Temple's inequality for two electrons on a graph of five sites and five bonds

The bonds ⟨ij⟩ are 1–2, 2–3, 2–4, 2–5, 4–5. An up and a down electron hop with amplitude −t, and have energy U on the same site and V on bonded sites. Enclose the lowest eigenvalue E₀ for
  (a) t = 1; U = 6; V = 0
  (b) t = 1; U = 3; V = −1

Bounds on energies and overlaps are rounded outwards (lower ones down, upper ones up). Percentages come from the rounded numbers as printed.

(a) Let ψ depend on the particles' sites, in the order named. No off-diagonal element is positive, so by Perron–Frobenius some ground state is nonnegative and has every symmetry. Up to the site permutations (1 3) and (4 5), and exchanging the electrons, the amplitudes (with their weights) are ψ₁ on [1,1] (2), ψ₂ on [1,2] (4), ψ₃ on [1,3] (2), ψ₄ on [1,4] (8), ψ₅ on [2,2] (1), ψ₆ on [2,4] (4), ψ₇ on [4,4] (2), ψ₈ on [4,5] (2). The weight w counts the configurations that share an amplitude. H is symmetric for the squared norm Σ wψ², and ⟨H⟩ = Σ wψ(Hψ)/Σ wψ². On the amplitudes, H acts as
  (Hψ)₁ = 6ψ₁ − 2ψ₂
  (Hψ)₂ = −ψ₁ − ψ₃ − 2ψ₄ − ψ₅
  (Hψ)₃ = −2ψ₂
  (Hψ)₄ = −ψ₂ − ψ₄ − ψ₆
  (Hψ)₅ = −4ψ₂ + 6ψ₅ − 4ψ₆
  (Hψ)₆ = −2ψ₄ − ψ₅ − ψ₆ − ψ₇ − ψ₈
  (Hψ)₇ = −2ψ₆ + 6ψ₇ − 2ψ₈
  (Hψ)₈ = −2ψ₆ − 2ψ₇

Delete row and column 6. What is left maps (1, 2, 2, 1, 1, 1, 1) to (2, −6, −4, −3, −2, 4, −2), so none of its levels is below the smallest entry-by-entry ratio of the second vector to the first (Barta). By interlacing, the second level of these equations is at least β = −3. Then ⟨(H − E₀)(H − β)⟩ ≥ 0 gives E₀ ≥ ⟨H⟩ − σ²/(β − ⟨H⟩), for a state of variance σ² with ⟨H⟩ < β (Temple), while E₀ ≤ ⟨H⟩.

ψ = (0, 2, 1, 2, 2, 3, 1, 2) has Hψ = (−4, −7, −4, −7, −8, −12, −4, −8), and
  ⟨ψ|ψ⟩ = 16 + 2 + 32 + 4 + 36 + 2 + 8 = 100
  ⟨ψ|Hψ⟩ = −56 − 8 − 112 − 16 − 144 − 8 − 32 = −376
  ⟨Hψ|Hψ⟩ = 32 + 196 + 32 + 392 + 64 + 576 + 32 + 128 = 1452
So ⟨H⟩ = −376/100 = −3.76 and σ² = 1452/100 − (376/100)² = 0.3824. In terms of the three sums, Temple's bound is (β⟨ψ|Hψ⟩ − ⟨Hψ|Hψ⟩)/(β⟨ψ|ψ⟩ − ⟨ψ|Hψ⟩), so E₀ ≥ [−3·(−376) − 1452]/[−3·100 + 376] = −81/19 ≥ −4.2632.

ψ = (2, 8, 4, 8, 9, 14, 5, 10) has Hψ = (−4, −31, −16, −30, −34, −54, −18, −38), and
  ⟨ψ|ψ⟩ = 8 + 256 + 32 + 512 + 81 + 784 + 50 + 200 = 1923
  ⟨ψ|Hψ⟩ = −16 − 992 − 128 − 1920 − 306 − 3024 − 180 − 760 = −7326
  ⟨Hψ|Hψ⟩ = 32 + 3844 + 512 + 7200 + 1156 + 11664 + 648 + 2888 = 27944
So ⟨H⟩ = −7326/1923 = −2442/641 ≤ −3.8096 and σ² = 27944/1923 − (7326/1923)² ≈ 0.0179. Then E₀ ≥ [−3·(−7326) − 27944]/[−3·1923 + 7326] = −5966/1557 ≥ −3.8318. This state's squared overlap with the ground state is at least (β − ⟨H⟩)/(β − E₀) (Eckart), and so by the lower bound at least 0.973.

Hence −3.8318 ≤ E₀ ≤ −3.8096, a gap of 0.58% of the trial energy's depth below the best unsymmetrized configuration (at 0). Numerically (uncertified) E₀ ≈ −3.8117, so the lower bound has 91% of the slack.

(b) Now
  (Hψ)₁ = 3ψ₁ − 2ψ₂
  (Hψ)₂ = −ψ₁ − ψ₂ − ψ₃ − 2ψ₄ − ψ₅
  (Hψ)₃ = −2ψ₂
  (Hψ)₄ = −ψ₂ − ψ₄ − ψ₆
  (Hψ)₅ = −4ψ₂ + 3ψ₅ − 4ψ₆
  (Hψ)₆ = −2ψ₄ − ψ₅ − 2ψ₆ − ψ₇ − ψ₈
  (Hψ)₇ = −2ψ₆ + 3ψ₇ − 2ψ₈
  (Hψ)₈ = −2ψ₆ − 2ψ₇ − ψ₈

Delete row and column 6. What is left maps (2, 5, 3, 2, 4, 1, 1) to (−4, −18, −10, −7, −8, 1, −3), so β = −18/5.

ψ = (1, 2, 1, 2, 3, 4, 2, 3) has Hψ = (−1, −11, −4, −8, −15, −20, −8, −15), and
  ⟨ψ|ψ⟩ = 2 + 16 + 2 + 32 + 9 + 64 + 8 + 18 = 151
  ⟨ψ|Hψ⟩ = −2 − 88 − 8 − 128 − 45 − 320 − 32 − 90 = −713
  ⟨Hψ|Hψ⟩ = 2 + 484 + 32 + 512 + 225 + 1600 + 128 + 450 = 3433
So ⟨H⟩ = −713/151 ≤ −4.7218 and σ² = 3433/151 − (713/151)² ≈ 0.4392. Then E₀ ≥ [−(18/5)·(−713) − 3433]/[−(18/5)·151 + 713] = −4331/847 ≥ −5.1134.

ψ = (2, 8, 3, 6, 12, 15, 7, 12) has Hψ = (−10, −37, −16, −29, −56, −73, −33, −56), and
  ⟨ψ|ψ⟩ = 8 + 256 + 18 + 288 + 144 + 900 + 98 + 288 = 2000
  ⟨ψ|Hψ⟩ = −40 − 1184 − 96 − 1392 − 672 − 4380 − 462 − 1344 = −9570
  ⟨Hψ|Hψ⟩ = 200 + 5476 + 512 + 6728 + 3136 + 21316 + 2178 + 6272 = 45818
So ⟨H⟩ = −9570/2000 = −4.785 and σ² = 45818/2000 − (9570/2000)² ≈ 0.0128. Then E₀ ≥ [−(18/5)·(−9570) − 45818]/[−(18/5)·2000 + 9570] = −5683/1185 ≥ −4.7958. This state's squared overlap with the ground state is at least 0.990.

Hence −4.7958 ≤ E₀ ≤ −4.785, a gap of 0.29% of the trial energy's depth below the best unsymmetrized configuration (at −1). Numerically E₀ ≈ −4.7875, so the lower bound has 77% of the slack.